Charge transfer with three strictly correlated electrons on 7 sites of a simple cubic lattice

A finite lattice model has three electrons, at most one per site. The sites are A (0,0,0), B (0,1,0), C (2,0,0), D (3,0,0), E (2,1,0), F (3,1,0), G (2,1,1). The Coulomb pair energy 100/r is rounded to w = 100, 71, 58, 50, 45, 41, 33, 32 at squared distances r² = 1, 2, 3, 4, 5, 6, 9, 10. For 0 ≤ x ≤ 0.8 the mean occupations are ρ = A 1 − x, B 0.3, C 0.9 − x, D 0.3, E 0.2 + x, F 0.1 + x, G 0.2. A plan is a mixture of configurations (lists of occupied sites) with these means, and V(x) is the least mean repulsion of any plan.

The pair energies are
    B  C   D   E   F   G
A 100 50  33  45  32  41
B     45  32  50  33  45
C        100 100  71  71
D             71 100  58
E                100 100
F                     71

Lower bounds. For a potential u on the sites, let c be the least of repulsion minus summed u over the 35 configurations. Averaging over a plan gives V(x) ≥ c + Σ u_i ρ_i(x), a line of slope u_E + u_F − u_A − u_C. Each u below is optimal at the stated x, and a configuration that attains c is in brackets.
1. At x = 0, u = (48, 42, 76, 30, 42, 0, 9) has c = 195 − 166 = 29 (ABC) and Σuρ = 148.2 − 82x, so V ≥ 177.2 − 82x.
2. At x = 0.8, u = (0, 6, 94, 94, 152, 136, 94) has c = 177 − 288 = −111 (AEF) and Σuρ = 177.4 + 194x, so V ≥ 66.4 + 194x.
3. Lines 1 and 2 cross at x ≈ 0.40, where u = (0, 0, 73, 27, 101, 55, 64) has c = 195 − 174 = 21 (ACE) and Σuρ = 112.3 + 83x, so V ≥ 133.3 + 83x.
4. Lines 1 and 3 cross at x ≈ 0.27, where u = (50, 46, 46, 0, 70, 28, 37) has c = 195 − 166 = 29 (ABE) and Σuρ = 129.4 + 2x, so V ≥ 158.4 + 2x.
5. Lines 2 and 3 cross at x ≈ 0.60, where u = (0, 6, 94, 94, 140, 124, 82) has c = 177 − 264 = −87 (AEF) and Σuρ = 171.4 + 170x, so V ≥ 84.4 + 170x.
6. Lines 1 and 4 cross at x ≈ 0.22, where u = (50, 46, 46, 0, 46, 4, 13) has c = 195 − 142 = 53 (ABC) and Σuρ = 117.4 − 46x, so V ≥ 170.4 − 46x.
7. Lines 3 and 4 cross at x ≈ 0.31, where u = (4, 0, 73, 27, 97, 55, 64) has c = 195 − 174 = 21 (ACE) and Σuρ = 115.5 + 75x, so V ≥ 136.5 + 75x.
8. Lines 3 and 5 cross at x ≈ 0.56, where u = (0, 4, 94, 52, 126, 80, 68) has c = 149 − 178 = −29 (ADE) and Σuρ = 148.2 + 112x, so V ≥ 119.2 + 112x.
9. Lines 1 and 6 cross at x ≈ 0.19, where u = (46, 42, 74, 28, 42, 0, 9) has c = 195 − 162 = 33 (ABC) and Σuρ = 143.8 − 78x, so V ≥ 176.8 − 78x.
10. Lines 3 and 8 cross at x ≈ 0.49, where u = (0, 4, 73, 31, 105, 59, 68) has c = 149 − 136 = 13 (ADE) and Σuρ = 116.7 + 91x, so V ≥ 129.7 + 91x.

Upper bounds. At both ends, and wherever the highest line changes, a plan attains it:
x = 0: 0.3 ABC + 0.2 ACD + 0.2 ACG + 0.1 ACE + 0.1 ACF + 0.1 ADE costs 0.3·195 + 0.2·183 + 0.2·162 + 0.1·195 + 0.1·153 + 0.1·149 = 177.2.
Lines 1 and 9, x = 0.4/4 = 0.1: 0.2 ABC + 0.2 ACF + 0.2 ACG + 0.2 ADE + 0.1 ACE + 0.1 BCD costs 0.2·195 + 0.2·153 + 0.2·162 + 0.2·149 + 0.1·195 + 0.1·177 = 169.
Lines 9 and 6, x = 6.4/32 = 0.2: 0.3 ADE + 0.2 ACG + 0.2 BCF + 0.1 ABC + 0.1 ACE + 0.1 ACF costs 0.3·149 + 0.2·162 + 0.2·149 + 0.1·195 + 0.1·195 + 0.1·153 = 161.2.
Lines 6 and 4, x = 12/48 = 0.25: 0.3 ADE + 0.25 BCF + 0.2 ACG + 0.1 ACE + 0.1 ACF + 0.05 ABE costs 0.3·149 + 0.25·149 + 0.2·162 + 0.1·195 + 0.1·153 + 0.05·195 = 158.9.
Lines 4 and 7, x = 21.9/73 = 0.3: 0.3 ADE + 0.3 BCF + 0.1 ACE + 0.1 ACF + 0.1 ACG + 0.1 AEG costs 0.3·149 + 0.3·149 + 0.1·195 + 0.1·153 + 0.1·162 + 0.1·186 = 159.
Lines 7 and 3, x = 3.2/8 = 0.4: 0.3 ADE + 0.3 BCF + 0.1 ACE + 0.1 AEF + 0.1 AEG + 0.1 CFG costs 0.3·149 + 0.3·149 + 0.1·195 + 0.1·177 + 0.1·186 + 0.1·213 = 166.5.
Lines 3 and 10, x = 3.6/8 = 0.45: 0.3 ADE + 0.2 AEF + 0.2 BCF + 0.15 CFG + 0.1 BCE + 0.05 AEG costs 0.3·149 + 0.2·177 + 0.2·149 + 0.15·213 + 0.1·195 + 0.05·186 = 170.65.
Lines 10 and 8, x = 10.5/21 = 0.5: 0.3 AEF + 0.2 ADE + 0.2 CFG + 0.1 BCE + 0.1 BCF + 0.1 BDE costs 0.3·177 + 0.2·149 + 0.2·213 + 0.1·195 + 0.1·149 + 0.1·153 = 175.2.
Lines 8 and 5, x = 34.8/58 = 0.6: 0.4 AEF + 0.3 BDE + 0.2 CFG + 0.1 CEF costs 0.4·177 + 0.3·153 + 0.2·213 + 0.1·271 = 186.4.
Lines 5 and 2, x = 18/24 = 0.75: 0.3 BEF + 0.25 AEF + 0.15 DEF + 0.15 DEG + 0.1 CEF + 0.05 CFG costs 0.3·183 + 0.25·177 + 0.15·271 + 0.15·229 + 0.1·271 + 0.05·213 = 211.9.
x = 0.8: 0.3 BEF + 0.2 AEF + 0.2 DEF + 0.1 CEF + 0.1 DEG + 0.1 EFG costs 0.3·183 + 0.2·177 + 0.2·271 + 0.1·271 + 0.1·229 + 0.1·271 = 221.6.
Mixing neighbouring plans attains it in between, so V is exact throughout. Its greatest sag below its end-to-end chord is 34.85, and relative to that the largest gap was 64% with 2 lines, 10% with 3 or 4, 6.3% with 5 to 7, 1.0% with 8 and 0.83% with 9.

At a kink two potentials are optimal, so their difference stops a combination of counts n from fluctuating:
x | slope | in every optimal plan
0.1 | −82 → −78 | n(ACD) = 2
0.2 | −78 → −46 | n(CD) = 1
0.25 | −46 → 2 | n(EFG) = 1
0.3 | 2 → 75 | n(AB) = 1
0.4 | 75 → 83 | n(E) − n(A) = 0
0.45 | 83 → 91 | n(AC) = 1
0.5 | 91 → 112 | n(ABG) = 1
0.6 | 112 → 170 | 22n(F) + 21n(D) + 7n(EG) + n(B) = 29, and also n(BF) = 1
0.75 | 170 → 194 | n(EFG) = 2
For any bias b between 2 and 75, V(x) − bx is least at x = 0.3.